Relaxation rate of a kinetically constrained spin chain

In equilibrium the sites of an infinite chain independently hold 0 or 1, with probabilities 1/2 and 1/2. Site i is redrawn at rate 1 in the surroundings ·11, at rate 2 in the surroundings ·00 and at rate 3 in the surroundings ·01 (the dot is site i), and is frozen otherwise. Bound the generator's gap Δ.

All bounds are rounded outwards (lower ones down, upper ones up). The percentage width comes from the printed bounds, as does the percentage after “at least”, which is rounded down.

Minus the generator is H = Σhᵢ, where hᵢ = g(1 − average over site i), and the rate g depends on the context, which is written with a dot for that site. A site with 11 on its right is always mobile, so that string can spread to free any site, and only constants are invariant.

On 2 free sites (in parentheses) between fixed ones, the nonzero blocks of H are
(00,01,10,11)00: [[2,−1,−1,0], [−1,1,0,0], [−1,0,2,−1], [0,0,−1,1]], characteristic polynomial x(x − 2)(x² − 4x + 2), eigenvalues 0, 2 − √2, 2, 2 + √2
(00,01,10,11)01: [[5,−3,−2,0], [−3,3,0,0], [−2,0,5,−3], [0,0,−3,3]]/2, characteristic polynomial x(x − 3)(x² − 5x + 3), eigenvalues 0, (5 − √13)/2, 3, (5 + √13)/2
(00,10)10: [[3,−3], [−3,3]]/2, eigenvalues 0, 3
(00,01,10,11)11: [[4,−1,−3,0], [−1,2,0,−1], [−3,0,4,−1], [0,−1,−1,2]]/2, characteristic polynomial x(x − 1)(x² − 5x + 5), eigenvalues 0, 1, (5 − √5)/2, (5 + √5)/2
(01,11)10: [[1,−1], [−1,1]]/2, eigenvalues 0, 1

On 3 free sites, the slowest blocks of H are
(000,001,010,011,100,101,110,111)00: [[6,−2,−2,0,−2,0,0,0], [−2,5,0,0,0,−3,0,0], [−2,0,4,−2,0,0,0,0], [0,0,−2,3,0,0,0,−1], [−2,0,0,0,6,−2,−2,0], [0,−3,0,0,−2,5,0,0], [0,0,0,0,−2,0,4,−2], [0,0,0,−1,0,0,−2,3]]/2, characteristic polynomial x(x − 2)(x² − 4x + 2)(x⁴ − 12x³ + 49x² − 78x + 37), eigenvalues 0, 2 − √2, 0.811, 2, 2.54, …
(000,001,010,011,100,101,110,111)01: [[7,−3,−2,0,−2,0,0,0], [−3,6,0,0,0,−3,0,0], [−2,0,5,−3,0,0,0,0], [0,0,−3,4,0,0,0,−1], [−2,0,0,0,7,−3,−2,0], [0,−3,0,0,−3,6,0,0], [0,0,0,0,−2,0,5,−3], [0,0,0,−1,0,0,−3,4]]/2, characteristic polynomial x(x − 3)(x² − 5x + 3)(4x⁴ − 56x³ + 264x² − 476x + 243), eigenvalues 0, (5 − √13)/2, 0.828, 2.90, 3, …
(000,010,100,110)10: [[5,−3,−2,0], [−3,3,0,0], [−2,0,5,−3], [0,0,−3,3]]/2, characteristic polynomial x(x − 3)(x² − 5x + 3), eigenvalues 0, (5 − √13)/2, 3, (5 + √13)/2

A short certificate, checked exactly, is M = 0.41{h₁,h₂} + 0.39{h₂,h₃} + 0.2{h₃,h₄} + 0.65{h₁,h₃} + 0.35{h₂,h₄} + {h₁,h₄} + ΣᵢΣ_P aᵢ(P) g(P) Pᵢ ≥ 0, where h = Σg(P) P, with one projector P for each context:
context | g | a₁, a₂, a₃, a₄ | g − Σa
·00 | 2 | 0.4, 0.5, 0.45, 0.19 | 0.46
·01 | 3 | 0.3, 1, 0.92, 0.32 | 0.46
·11 | 1 | 0.37, 0.15, 0.01, 0.01 | 0.46
The anticommutators have total weight 1 at each distance up to 3, as in H², and farther terms commute and have products ≥ 0. So the translates of M add up to at most H² − 0.46H, and Δ ≥ 0.46.

Upper bounds. A test function Σₓe^(ikx)uₓ gives Δ ≤ f/S, its Dirichlet form over its variance, per site. Below, [w] is 1 where the string w occurs and 0 elsewhere. For u = [01] at k = π, f sums probability × rate × |change|² over one direction of each move that contributes: 0(1→0)00 1/16 × 1 × 1; 0(1→0)01 1/16 × 3/2 × 1; 0(1→0)11 1/16 × 1/2 × 4; 1(1→0)11 1/16 × 1/2 × 1. S is the Fourier sum of the covariances at all distances. The best few distinct bounds from each length of string, with k the best multiple of π/2 or π/3 for each u:
u | mean | covariance at distance 0, 1, … | k | S | f | Δ ≤
[0] | 1/2 | 1/4 | 0 | 1/4 | 3/8 | 3/2
[00] | 1/4 | 3/16, 1/16 | 0 | 5/16 | 13/16 | 13/5
[01] | 1/4 | 3/16, −1/16 | π | 5/16 | 5/16 | 1
[010] | 1/8 | 7/64, −1/64, 1/64 | π | 11/64 | 1/4 | 16/11
[111] | 1/8 | 7/64, 3/64, 1/64 | 0 | 15/64 | 5/16 | 4/3
[1111] | 1/16 | 15/256, 7/256, 3/256, 1/256 | 0 | 37/256 | 31/128 | 62/37
[11111] | 1/32 | 31/1024, 15/1024, 7/1024, 3/1024, … | 0 | 83/1024 | 85/512 | 170/83
[111111] | 1/64 | 63/4096, 31/4096, 15/4096, 7/4096, … | 0 | 177/4096 | 217/2048 | 434/177
Optimizing u on 2, 3, 7, 9 sites (2, 4, 64, 256 parameters, 0.5 s) gives Δ ≤ 1, 0.904, 0.867622, 0.867591.

Lower bounds. Let εₘ be the least nonzero level of m consecutive terms with the worst fixed boundary. Terms more than 2 apart commute, so their products are ≥ 0, and ‖h‖ ≤ 3. Squaring the block and adding its translates, as Knabe did, then gives Δ ≥ (mεₘ − 2² × 3)/(m − 2), which no length below makes positive. More flexibly, a semidefinite program makes Σᵢⱼhᵢhⱼ/(m − |i − j|) − γΣhᵢ/m + Y⊗1 − 1⊗Y ≥ 0 on the block, where Y acts on the excited states of m − 1 terms, within each class of strings that they connect. Over all translates Y cancels and only distant products are missing, so H² ≥ γH and Δ ≥ γ.
m | largest matrix | εₘ ≥ | that boundary | unknowns in Y | γ | seconds
3 | 8 | 0.5857 | …00 | 20 | 0.597 | 0.03
4 | 16 | 0.5857 | …00 | 96 | 0.825 | 0.04
5 | 32 | 0.5857 | …00 | 416 | 0.8645 | 0.1
6 | 64 | 0.5857 | …00 | 1728 | 0.86724 | 2
7 | 128 | 0.5857 | …00 | 7040 | 0.867553 | 66
8 | 256 | 0.5857 | …00 | – | not run | 0.1

What mattered at m = 6. Each version of that inequality is limited by a worst block state (uncertified), whose products at distance 0, 1, … add up to about the best γ, in units of its energy. With Y = 0 it has ≈0, ≈0, ≈0, ≈0, 50, 50% of its energy on successive terms, whereas Y forces equal shares.
version | % of its energy in the leading contexts | products by distance | γ
Y = 0 | ·00: 100 | 2.000, −1.697, ≈0, ≈0, ≈0, ≈0 | 0.302
no products beyond distance 2 | ·00: 57, ·11: 23, ·01: 20 | 1.963, −1.078, −0.131 | 0.753
full | ·00: 45, ·11: 36, ·01: 19 | 1.835, −0.898, −0.120, 0.044, 0.006, 0.001 | 0.86724

So 0.867553 ≤ Δ ≤ 0.867591, a width of 0.0044% of the upper bound. The level ε₈ ≤ 0.5858, with ≈0, ≈0, ≈0, ≈0, ≈0, ≈0, 50, 50% of its energy on successive terms, lies at least 32% below Δ: the ends put it inside the bulk gap.